Two strictly correlated electrons in a row of two Gaussian dots

On a continuous line, the density ρ is a sum of normalized peaks, with weights 1.25 for exp(−x²) and 0.75 for exp(−(x − 3)²). Pairs at distance d repel with w = 1/d. V is the least mean repulsion of any plan, a joint distribution of the two positions with density ρ.

Bounds on the repulsion are rounded outwards (lower ones down, upper ones up). Gaps come from the printed numbers.

Let N(x) be the mean number to the left of x. For falling, convex w, Seidl's plan is optimal (Colombo, De Pascale and Di Marino): draw t uniformly from (0, 1), and put the electrons where N(x) = t and t + 1. It keeps the count in every interval as steady as whole numbers allow. Here the electrons' territories meet at x = 0.59.

To bound its energy, cut t into K equal slices. Since w is convex, a pair's mean repulsion in a slice is at least w at its mean distance (Jensen), and at most the chord of w there, drawn across all distances that the positions' ranges allow (w at the least, if they are unbounded). For K = 5, with the chords from unrounded positions:
t | ranges of the positions | mean positions | repulsion ≥ | ≤
0 to 0.2 | −∞ to −0.70, 0.59 to 1.21 | −1.08, 0.85 | 0.518 | 0.771
0.2 to 0.4 | −0.70 to −0.33, 1.21 to 2.41 | −0.51, 1.89 | 0.416 | 0.470
0.4 to 0.6 | −0.33 to −0.04, 2.41 to 2.94 | −0.18, 2.69 | 0.348 | 0.357
0.6 to 0.8 | −0.04 to 0.25, 2.94 to 3.44 | 0.11, 3.18 | 0.325 | 0.331
0.8 to 1 | 0.25 to 0.59, 3.44 to ∞ | 0.42, 3.87 | 0.289 | 0.352

Averaging over the slices, with the last upper bound standing for V in gap/V:
K | V ≥ | V ≤ | gap/V | time
1 | 0.364 | no bound | – | <0.01 s
2 | 0.374 | 0.885 | 134% | <0.01 s
5 | 0.3792 | 0.4562 | 20% | 0.01 s
20 | 0.3816 | 0.3889 | 1.9% | 0.04 s
100 | 0.38194 | 0.38261 | 0.18% | 0.2 s
500 | 0.381974 | 0.382055 | 0.021% | 1 s

The dual certificate is the Kantorovich potential u, whose slope at x is the leftward force from the other electron when one is at x. With u(−∞) = 0, uncertified and from unrounded positions:
x | ρ | N(x) | the other | u′ | u
−1.5 | 0.074 | 0.021 | 0.6 | 0.219 | 0.476
−1 | 0.26 | 0.098 | 0.8 | 0.301 | 0.607
−0.5 | 0.55 | 0.300 | 2.0 | 0.165 | 0.740
0 | 0.71 | 0.625 | 3.0 | 0.111 | 0.804
0.5 | 0.55 | 0.950 | 4.1 | 0.079 | 0.853
1 | 0.27 | 1.153 | −0.8 | −0.302 | 0.748
1.5 | 0.12 | 1.242 | −0.6 | −0.224 | 0.615
2 | 0.17 | 1.306 | −0.5 | −0.161 | 0.520
2.5 | 0.33 | 1.430 | −0.3 | −0.129 | 0.448
3 | 0.42 | 1.625 | 0.0 | −0.111 | 0.389
3.5 | 0.33 | 1.820 | 0.3 | −0.097 | 0.337
4 | 0.16 | 1.941 | 0.5 | −0.081 | 0.292
4.5 | 0.045 | 1.987 | 0.6 | −0.065 | 0.256

Moving the peaks, with their shapes fixed (K = 200):
centres | V ≥ | V ≤
0, 1.5 | 0.61367 | 0.61404
0, 2.25 | 0.46831 | 0.46861
0, 4.5 | 0.29547 | 0.29574
0, 6 | 0.25304 | 0.25332